Two-electron density-matrix bounds for H₂SiN with Si–N at 2.4 Å, (9e, 9o)

The model geometry is planar C2v, with these bond lengths in Å: Si–N 1.65; each Si–H 1.49. Angle: H1–Si–H2 115°. From there Si–N is set to 2.4 Å, the pieces moving rigidly. H is the Coulomb Hamiltonian of 9 electrons in the 9 natural orbitals of a ²B₂ CASSCF/def2-SVP solution, with 7 inner orbitals (5 a₁, 1 b₁, 1 b₂) kept full. This finite model is defined by its integrals in double precision, and its lower bounds say nothing about the continuum.

Orbitals (C2v labels; main atomic weights):
1 (a₁): σ(Si–H); Si 3s 46%, H 1s 45%
2 (b₂): σ(Si–H); H 1s 58%, Si 3p 41%
3 (a₁): σ(Si–N); N 2p 56%, Si 3p 28%
4 (b₁): π(Si–N); N 2p 56%, Si 3p 44%
5 (b₂): N 2p
6 (b₁): π*(Si–N); Si 3p 56%, N 2p 44%
7 (a₁): σ*(Si–N); N 2p 43%, Si 3p 26%, Si 3s 22%
8 (a₁): σ*(Si–H); H 1s 43%, Si 3p 33%
9 (b₂): σ*(Si–H); Si 3p 55%, H 1s 41%

The determinant Φ with occupations |222210000⟩ and unpaired spins up lies at −344.0961 hartree. E is H's lowest doublet eigenvalue, in millihartree (mEh) from there, and −E will be called the correlation energy. How closely does each positivity condition bound E, and what does it forbid?

Energy bounds are rounded outwards (lower ones down, upper ones up). The gaps and percentages that follow come from the printed numbers, and are rounded down where marked ≥.

⟨H⟩ is linear in the one- and two-electron density matrices (the moments), so its minimum under conditions that every state obeys is a lower bound, here certified in interval arithmetic. The minimizing moments are called the optimum. With annihilators a, occupations n = a†a and their total N, ⟨B†B⟩ ≥ 0 for any linear combination B of monomials aa (D), a†a† (Q) or a†a (G). For aaa (T1) or a†aa (T2), the three-electron terms cancel in ⟨B†B + BB†⟩ ≥ 0. With S_z = S = 1/2, the sum rules are ⟨X(N↑ − 5)⟩ = ⟨X(N↓ − 4)⟩ = ⟨XS₊⟩ = 0 for X = 1 or a†a. They fix 10 ↑↑, 20 ↑↓ and 6 ↓↓ electron pairs, and 6, 20 and 10 hole pairs. The 1,367 distinct moments fill blocks of these sizes.
operators | A₁ | A₂ | B₁ | B₂
D, Q, ΔS_z = 0 | 29 | 12 | 16 | 24
D, Q, ΔS_z = ±1 | 10 | 6 | 8 | 12
G, ΔS_z = 0 | 58 | 24 | 32 | 48
G, ΔS_z = ±1 | 29 | 12 | 16 | 24
T1, ΔS_z = ±1/2 | 92 | 72 | 70 | 90
T1, ΔS_z = ±3/2 | 20 | 24 | 18 | 22
T2, ΔS_z = ±1/2 | 312 | 216 | 228 | 297
T2, ΔS_z = ±3/2 | 92 | 72 | 70 | 90

H couples Φ by V = 165 mEh to a function with occupations |222012000⟩ that lies Δ = 178 above it, so those two alone reach about Δ/2 − √(V² + Δ²/4) = −98. Full CI (2,252 ²B₂ functions) gives a state Ψ with the leading weights |222210000⟩ 0.540, |222012000⟩ 0.147, |222111000⟩ 0.130, |221111100⟩ 0.052, |220210200⟩ 0.034, |221210100⟩ 0.025 and occupations 1.980, 1.971, 1.771, 1.431, 1.000, 0.568, 0.236, 0.025, 0.019. With such a weight, Φ may lie well above the Hartree–Fock determinant, which would make relative gaps look smaller. Ψ proves E ≤ −216.581 and is numerically exact, so a lower bound's gap to that is its own slack. Among cheaper upper bounds, CISD (129 functions) gives −176, CISDT (553 functions) gives −191 and CISDTQ (1,317 functions) gives −214.68, with excitations counted by orbital occupations.

In the ladder, Pauli caps each spin orbital at one electron. An eigenvalue is the least value of a condition's mean square over B with coefficients of norm 1, and the last column has those below −10⁻⁵ of the next two conditions, at each optimum.
conditions | E ≥ | gap | gap over −E | seconds | eigenvalues
D | −5506 | 5289.419 | 2442% | 1.3 | Q −3.5, G −16
D+Pauli | −4781 | 4564.419 | 2107% | 1.3 | Q −1.0, G −6.6
DQ | −1672 | 1455.419 | 672% | 1.1 | G −2.0, T1 −0.50
DG | −245.7 | 29.119 | 13% | 1.5 | Q −0.069, T1 −0.069
DQG | −238.7 | 22.119 | 10% | 1.7 | T1 −0.028, T2 −0.039
DQG+T1 | −225.08 | 8.499 | 3.9% | 3.4 | T2 −0.0089
DQG+T2 | −218.083 | 1.502 | 0.69% | 24 | T1 −0.00010
DQG+T1+T2 | −218.080 | 1.499 | 0.69% | 27 | –

D alone lets orbital 1 [σ(Si–H)] hold 4.37 electrons, and Pauli closes 14% of the D gap.

The D+Pauli optimum violates Q, for example on orbitals 2 [σ(Si–H)] and 5 [N 2p]. For B = a†₂↓a†₅↑, B†B = (1−n₂↓)(1−n₅↑) = 1 − n₂↓ − n₅↑ + n₂↓n₅↑ has the mean 0.002 in Ψ, but −0.982 in that optimum. In all, Q closes 68% of the D+Pauli gap. Imposing this inequality alone gains next to nothing. All of Q on these 2 orbitals gives E ≥ −4360, or 14% of the gain from Q.

The DQ optimum violates G, for example on orbitals 4 [π(Si–N)], 5 [N 2p] and 6 [π*(Si–N)]. Take B₁ = a†₅↑a₄↓ and B₂ = a†₅↑a₆↓.
rounded mean of | Ψ | DQ
B₁†B₁ = n₄↓(1−n₅↑) = n₄↓ − n₄↓n₅↑ | 0.017 | 0.038
B₂†B₂ = (1−n₅↑)n₆↓ = n₆↓ − n₅↑n₆↓ | 0.007 | −0.092
B₁†B₂ = (1 − n₅↑)a†₄↓a₆↓ | −0.001 | 0.522
The last column's −0.092 for B₂ is already impossible, and the cross term makes it worse. For B = B₁ − B₂, ⟨B†B⟩ = 0.038 − 0.092 − 2×0.522 = −1.098, against 0.026 in Ψ. In all, G closes 98% of the DQ gap. Imposing this 2×2 block alone gains next to nothing. All of G on these 3 orbitals gives E ≥ −1665, or 0.5% of the gain from G.

The DG optimum violates Q, for example on orbitals 1 [σ(Si–H)], 4 [π(Si–N)] and 6 [π*(Si–N)]. Take B₁ = a†₆↑a†₆↓, B₂ = a†₄↑a†₄↓ and B₃ = a†₁↑a†₁↓.
rounded mean of | Ψ | DG
B₁†B₁ = (1−n₆↑)(1−n₆↓) = 1 − n₆↑ − n₆↓ + n₆↑n₆↓ | 0.615 | 0.663
B₂†B₂ = (1−n₄↑)(1−n₄↓) = 1 − n₄↑ − n₄↓ + n₄↑n₄↓ | 0.183 | 0.150
B₃†B₃ = (1−n₁↑)(1−n₁↓) = 1 − n₁↑ − n₁↓ + n₁↑n₁↓ | 0.004 | 0.014
B₁†B₂ = a₆↓a₆↑a†₄↑a†₄↓ = a†₄↑a†₄↓a₆↓a₆↑ | −0.331 | −0.314
B₁†B₃ = a₆↓a₆↑a†₁↑a†₁↓ = a†₁↑a†₁↓a₆↓a₆↑ | −0.008 | −0.080
B₂†B₃ = a₄↓a₄↑a†₁↑a†₁↓ = a†₁↑a†₁↓a₄↓a₄↑ | 0.004 | 0.001
For B = B₁ + 2B₂ + 2B₃, the last column gives ⟨B†B⟩ = 0.663 + 4×0.150 + 4×0.014 − 4×0.314 − 4×0.080 + 8×0.001 = −0.249, against 0.039 in Ψ. In all, Q closes 24% of the DG gap. Imposing this 3×3 block alone gives E ≥ −245.3, or 5.7% of the gain from Q. All of Q on these 3 orbitals gives E ≥ −244.9, or 11% of that gain.

The DQG optimum violates T1, for example on orbitals 3 [σ(Si–N)], 5 [N 2p] and 7 [σ*(Si–N)]. Take B₁ = a₇↓a₇↑a₅↑ and B₂ = a₇↑a₅↓a₃↑ (braces are anticommutators).
rounded mean of | Ψ | DQG
{B₁†, B₁} = n₅↑n₇↑n₇↓ + (1−n₅↑)(1−n₇↑)(1−n₇↓) = 1 − n₅↑ − n₇↑ − n₇↓ + n₅↑n₇↑ + n₅↑n₇↓ + n₇↑n₇↓ | 0.150 | 0.135
{B₂†, B₂} = n₃↑n₅↓n₇↑ + (1−n₃↑)(1−n₅↓)(1−n₇↑) | 0.041 | 0.019
{B₁†, B₂} = −[n₇↑ + (1−n₇↑)]a†₅↑a†₇↓a₅↓a₃↑ = −a†₅↑a†₇↓a₅↓a₃↑ | 0.073 | 0.066
In the last column the cross term's size exceeds the Cauchy–Schwarz limit √(0.135×0.019) = 0.051. For B = B₁ − 2B₂, ⟨B†B + BB†⟩ = 0.135 + 4×0.019 − 4×0.066 = −0.053, against 0.022 in Ψ. In all, T1 closes 62% of the DQG gap. Imposing this 2×2 block alone gains next to nothing. All of T1 on these 3 orbitals gives E ≥ −237.9, or 5.9% of the gain from T1.

The DQG optimum violates T2, for example on orbitals 3 [σ(Si–N)], 5 [N 2p] and 7 [σ*(Si–N)]. Take B₁ = a†₅↓a₇↓a₇↑ and B₂ = a†₅↑a₇↑a₃↑.
rounded mean of | Ψ | DQG
{B₁†, B₁} = (1−n₅↓)n₇↑n₇↓ + n₅↓(1−n₇↑)(1−n₇↓) = n₅↓ − n₅↓n₇↑ − n₅↓n₇↓ + n₇↑n₇↓ | 0.150 | 0.140
{B₂†, B₂} = n₃↑(1−n₅↑)n₇↑ + (1−n₃↑)n₅↑(1−n₇↑) | 0.041 | 0.019
{B₁†, B₂} = −[n₇↑ + (1−n₇↑)]a†₅↑a†₇↓a₅↓a₃↑ = −a†₅↑a†₇↓a₅↓a₃↑ | 0.073 | 0.066
In the last column the cross term's size exceeds the Cauchy–Schwarz limit √(0.140×0.019) = 0.052. For B = B₁ − 2B₂, ⟨B†B + BB†⟩ = 0.140 + 4×0.019 − 4×0.066 = −0.048, against 0.022 in Ψ. In all, T2 closes 93% of the DQG gap. Imposing this 2×2 block alone gains next to nothing. All of T2 on these 3 orbitals gives E ≥ −237.9, or 3.9% of the gain from T2.

The DQG+T1 optimum violates T2, for example on orbitals 3 [σ(Si–N)], 5 [N 2p], 7 [σ*(Si–N)] and 8, 9 [σ*(Si–H)]. Take B₁ = a†₅↑a₉↓a₃↓, B₂ = a†₈↑a₈↓a₇↓ and B₃ = a†₉↑a₉↓a₇↓, with {B₁†, B₂} = 0.
rounded mean of | Ψ | DQG+T1
{B₁†, B₁} = n₃↓(1−n₅↑)n₉↓ + (1−n₃↓)n₅↑(1−n₉↓) = n₅↑ − n₃↓n₅↑ + n₃↓n₉↓ − n₅↑n₉↓ | 0.09171 | 0.09265
{B₂†, B₂} = n₇↓(1−n₈↑)n₈↓ + (1−n₇↓)n₈↑(1−n₈↓) | 0.00485 | 0.00433
{B₃†, B₃} = n₇↓(1−n₉↑)n₉↓ + (1−n₇↓)n₉↑(1−n₉↓) | 0.00441 | 0.00324
{B₁†, B₃} = [n₉↓ + (1−n₉↓)]a†₃↓a†₉↑a₇↓a₅↑ = a†₃↓a†₉↑a₇↓a₅↑ | −0.00243 | −0.00748
{B₂†, B₃} = [n₇↓ + (1−n₇↓)]a†₈↓a†₉↑a₉↓a₈↑ = a†₈↓a†₉↑a₉↓a₈↑ | −0.00355 | −0.00370
For B = B₁ + 6B₂ + 8B₃, the last column gives ⟨B†B + BB†⟩ = 0.09265 + 36×0.00433 + 64×0.00324 − 16×0.00748 − 96×0.00370 = −0.01899, against 0.16887 in Ψ. In all, T2 closes 82% of the DQG+T1 gap. Imposing this 3×3 block alone gains next to nothing. All of T2 on these 5 orbitals gives E ≥ −225.05, or 0.4% of the gain from T2.

The optima's moments, here and above, are uncertified. In this selection, n with no arrow counts both spins, and S is an orbital's spin.
rounded mean of | Ψ | DQG+T1+T2 | DQG+T1 | DQG | DQ
n₁ | 1.980 | 1.979 | 1.975 | 1.967 | 1.520
n₂ | 1.971 | 1.969 | 1.963 | 1.963 | 1.440
n₃ | 1.771 | 1.768 | 1.770 | 1.776 | 1.076
n₄ | 1.431 | 1.443 | 1.463 | 1.481 | 1.021
n₅ | 1.000 | 1.000 | 1.004 | 1.002 | 1.000
n₆ | 0.568 | 0.555 | 0.535 | 0.508 | 0.995
n₇ | 0.236 | 0.240 | 0.240 | 0.242 | 0.990
n₈ | 0.025 | 0.026 | 0.029 | 0.035 | 0.494
n₉ | 0.019 | 0.020 | 0.020 | 0.027 | 0.463
a†₆↑a†₆↓a₄↓a₄↑ | −0.331 | −0.328 | −0.325 | −0.314 | −0.056
a†₇↑a†₇↓a₃↓a₃↑ | −0.234 | −0.235 | −0.237 | −0.245 | −0.072
a†₈↑a†₈↓a₂↓a₂↑ | −0.059 | −0.059 | −0.062 | −0.071 | −0.067
S₅·S₆ | −0.076 | −0.072 | −0.065 | −0.073 | −0.358
S₄·S₅ | −0.065 | −0.062 | −0.062 | −0.080 | −0.209

So −218.080 ≤ E ≤ −216.581. CISD provably holds at least 176/238.7 ≥ 73.7% of the correlation energy by DQG, and 176/218.080 ≥ 80.7% by DQG+T1+T2.